Frustrating spins 1/2 and 1 on a sawtooth ring of 4 triangles

Sites 1, 3, 5, 7 have spin s = 1/2; sites 2, 4, 6, 8 have spin s = 1. H = Σ J Sᵢ·Sⱼ over 12 bonds:
J = 2 on 1–7, 5–7
J = 1 on 1–2, 1–8, 2–3, 3–4, 4–5, 5–6
J = x on 1–3, 3–5, 6–7, 7–8
As x rises from 0, bound the first point x* at which the ground state's total spin changes.

Bounds are rounded outwards (lower ones down, upper ones up), and the intercepts and slopes of the states' lines are rounded up. Percentages come from the printed bounds.

Write H = A + xB. For x ≤ 0, Lieb–Mattis applies to the sublattices {1,3,5} and {2,4,6,7,8}, of spins 3×1/2 = 3/2 and 4×1 + 1/2 = 9/2, so S = 3. Let E be the lowest energy with S = 3, and F that of the other 6 sectors. Certified diagonalization (<0.1 s) gives, at x = 0:
S | multiplets | energy ≥ | slope ⟨B⟩ ≤
0 | 30 | −4.578 | −0.088
1 | 72 | −5.014 | 0.343
2 | 76 | −5.351 | 0.778
3 | 52 | −5.646 | 1.221
4 | 24 | −3.376 | 0.950
5 | 7 | −0.218 | 0.883
6 | 1 | 3.999 | 1.501

Split B into solvable pieces, with S(…) summing spins:
  S₃·S(1,5) ≥ −(1/2)×(1 + 1) = −1
  S₇·S(6,8) ≥ −(1/2)×(2 + 1) = −1.5
So B ≥ −1 − 1.5 = −2.5. By Weyl, F ≥ −5.351 − 2.5x while E's state at x = 0 gives E ≤ −5.645 + 1.221x, so x* ≥ 0.294/3.721 ≥ 0.0790.

E and F are concave, so they lie above their chords and below their states' lines ⟨A⟩ + x⟨B⟩. The spin holds while one of E's lines is under F's chords, and has changed once one of F's lines is under E's chords. A coarse scan first finds the spin changed at x = 1, so start there.
x = 1: E ≥ −4.681 with line −5.115 + 0.436x, and F ≥ −5.1 (S = 2) with line −4.24 − 0.859x.
  −5.645 + 1.221x minus F's chord is −0.294 at 0 and 0.676 at 1, so x* ≥ 1×0.294/0.97 ≥ 0.30.
  −4.24 − 0.859x minus E's chord is 1.406 at 0 and −0.418 at 1, so x* ≤ 1×1.406/1.824 ≤ 0.78.
x = 0.5: E ≥ −5.078 with line −5.589 + 1.025x, and F ≥ −4.987 (S = 2) with line −5.321 + 0.67x.
  [0, 0.5] is safe: at worst, at 0.5, −5.076 < −4.987.
  −5.589 + 1.025x minus F's chord is −0.0895 at 0.5 and 0.536 at 1, so x* ≥ 0.5 + 0.5×0.0895/0.6255 ≥ 0.57.
  −4.24 − 0.859x minus E's chord is 0.4085 at 0.5 and −0.418 at 1, so x* ≤ 0.5 + 0.5×0.4085/0.8265 ≤ 0.75.
x = 0.7: E ≥ −4.887 with line −5.497 + 0.873x, and F ≥ −4.899 (S = 2) with line −4.602 − 0.421x.
  −5.497 + 0.873x minus F's chord is −0.0735 at 0.5 and 0.0131 at 0.7, so x* ≥ 0.5 + 0.2×0.0735/0.0866 ≥ 0.669.
  −4.602 − 0.421x minus E's chord is 0.2655 at 0.5 and −0.0097 at 0.7, so x* ≤ 0.5 + 0.2×0.2655/0.2752 ≤ 0.693.
x = 0.68: E ≥ −4.9039 with line −5.5099 + 0.8914x, and F ≥ −4.8902 (S = 2) with line −4.6323 − 0.3791x.
  [0.5, 0.68] is safe: at worst, at 0.68, −4.903 < −4.891.
  −5.5099 + 0.8914x minus F's chord is −0.013548 at 0.68 and 0.01308 at 0.7, so x* ≥ 0.68 + 0.02×0.013548/0.026628 ≥ 0.6901.
  −4.6323 − 0.3791x minus E's chord is 0.013812 at 0.68 and −0.01067 at 0.7, so x* ≤ 0.68 + 0.02×0.013812/0.024482 ≤ 0.6913.

So 0.6901 ≤ x* ≤ 0.6913. The width is 0.17% of the lower end, and Weyl's bound reached 11% of that end. To first order in x, S = 2 would cross at (−5.351 + 5.646)/(1.221 − 0.778) ≈ 0.666. Classical spins start to cant near 0.500. Further diagonalization finds a ground state with S = 2 at x = 0.693, 1, 1.5 and 2; S = 3 at x = 3, 5 and 10.